Local-energy lower bounds in the triplet M = 0⁺ sector of charges −1, −1, +2 with masses 1, 1, 1 in a plane

Particles 1, 2 and 3 have charges −1, −1, +2 and masses 1, 1, 1, and move in a continuous plane, with 1/r potentials. The first two are identical, with spin ½. With ħ = 1,
H = p₁²/2 + p₂²/2 + p₃²/2 − 2/r₁ − 2/r₂ + 1/r₁₂,
where r₁ and r₂ are measured from particle 3 and p₃ = −p₁ − p₂.
The triplet M = 0⁺ sector has angular momentum 0, even parity under reflection and antisymmetry in the positions of 1 and 2. Its continuum starts at E∞ = −4, the 1s energy of the pair (1, 3), whose reduced mass is 0.5. Bound the bottom E₁ of its spectrum from below without knowing any higher level, with gaps relative to the binding energy B = E∞ − E₁.

Bounds and the final range are rounded outwards (lower ends down, upper ends up). Gaps come from the printed numbers.

Barta's inequality. Exchange symmetry forces a node on r₁ = r₂. Take φ = N exp(−S) with N = (r₂² − r₁²), which needn't be normalizable. Writing ψ = φf gives ⟨H⟩ = ∫ |φ|² Σᵢ|∇ᵢf|²/(2mᵢ) + ⟨Hφ/φ⟩, so E₁ is at least the infimum of the local energy Hφ/φ = V + Σᵢ(ΔᵢS − |∇ᵢS|² + 2∇ᵢS·∇ᵢN/N)/(2mᵢ), as the kinetic energy annihilates N. The poles of the potential V cancel if S's slope in each distance is exactly that pair's reduced mass times its attraction, divided by ½ (in a plane) plus the order of N's zero where that pair meets, here 0.5 × 2/0.5 and −0.5 × 1/1.5. That gives S₀ = 2r₁ + 2r₂ − (1/3)r₁₂ and, with θᵢ the angle at particle i,
Hφ/φ = −73/9 + (2/3) cos θ₁ + (2/3) cos θ₂ − 4 cos θ₃ + (8 + 4 cos θ₃)/(r₁ + r₂),
whose last term is positive and vanishes far out. The rest is least on a straight line, since a stationary triangle would need all three cosines' coefficients to share a strict sign. With particle 1, 2 or 3 in the middle it is −109/9, −109/9 or −25/9, so E₁ ≥ −109/9. Dropping the repulsion and p₃² gives −80/9, which is better. From above, 142 Hylleraas terms give E₁ ≤ −4.15955, which sets the scale B ≈ 0.1596.

Cubic corrections. Take S = S₀ + P/(ℓ² + r₁² + r₂²) with ℓ = 4, where the cubic P leaves those slopes unchanged wherever two particles meet. Hφ/φ is concave in P, so the best P solves a convex problem. Its terms were dropped one at a time, always the one least missed on a sample of triangles. The table admits them in the reverse order, and gives the best bound so far:
term added | E₁ ≥ | gap/B
(r₁³ + r₂³) | −7.28 | 20
(r₁ + r₂)(r₁r₂ − r₁₂²) | −5.89 | 11
r₁₂³ | −5.43 | 8.0
(r₁² + r₂²) | −5.149 | 6.2
r₁₂² | −5.114 | 6.0
[r₁r₂(r₁ + r₂ − r₁₂) + r₁₂(r₁² + r₂²)/2] | −5.11 | 6.0
With all the terms, ℓ = 0.4 gives −6.21, ℓ = 0.8 gives −5.83 and ℓ = 2 gives −5.26.

Certificates. Clearing denominators turns Hφ/φ − E into a polynomial of degree 12, and its Bernstein coefficients are checked to be nonnegative on boxes of size and shape that cover all triangles, however large. With P's coefficients rounded, which can cost a little,
P = −2.1(r₁³ + r₂³) proves E₁ ≥ −7.3;
P = −0.99(r₁³ + r₂³) − 0.36(r₁ + r₂)(r₁r₂ − r₁₂²) proves E₁ ≥ −5.92;
P = −1.8(r₁² + r₂²) − 1.56(r₁³ + r₂³) − 0.217r₁₂³ − 0.451(r₁ + r₂)(r₁r₂ − r₁₂²) proves E₁ ≥ −5.17. On a few triangles, the local energy of S₀ compares as follows with that for the last P, whose three parts use the unrounded slopes:
r₁, r₂, r₁₂ | Hφ/φ for S₀ | S's three slopes | V | terms linear in S | quadratic term | Hφ/φ
1, 2, 2 | −5.36 | 1.62, 0.944, −0.200 | −2.500 | 1.487 | −3.693 | −4.706
1, 2, 3 | −1.44 | 1.72, 1.03, −0.226 | −2.667 | −0.201 | −1.667 | −4.535
1, 5, 4 | −10.11 | 1.86, 0.129, −0.0659 | −2.150 | 2.125 | −3.822 | −3.847
1, 5, 6 | −2.11 | 2.05, 0.224, −0.118 | −2.23 | 0.91 | −3.53 | −4.85
3, 4, 5 | −6.03 | 1.16, 0.558, 0.0397 | −0.96667 | −0.81550 | −1.70837 | −3.49054
6, 8, 10 | −6.61 | 1.20, 0.477, 0.194 | −0.483 | −0.510 | −1.925 | −2.918

What holds the cubic bound down at ℓ = 4. The dual optimum (uncertified) is a distribution over the triangles where Hφ/φ is least, here with r₁ ≤ r₂. Each row merges nearby triangles and shows the heaviest:
weight | r₁, r₂, r₁₂
42% | infinitely large, as ≈ 0 : 1.00 : 1.00 (flat)
37% | 6.1, 20.6, 26.7 (flat)
20% | 0.24, 1.99, 1.75 (flat)
1% | all others

Higher degrees. Take S = S₀ + P/(ℓ² + r₁² + r₂²)ⁿ, with P of degree 2n + 1 and ℓ from a coarse scan:
n | coefficients | ℓ | E₁ ≥ | gap/B | seconds
1 | 6 | 4 | −5.11 | 6.0 | 0.8
2 | 23 | 7 | −4.2201 | 0.38 | 4
3 | 55 | 4 | −4.1713 | 0.074 | 20
4 | 106 | 3 | −4.16197 | 0.015 | 60
So −4.16197 ≤ E₁ ≤ −4.15955. The binding energy lies between 0.15955 and 0.16197.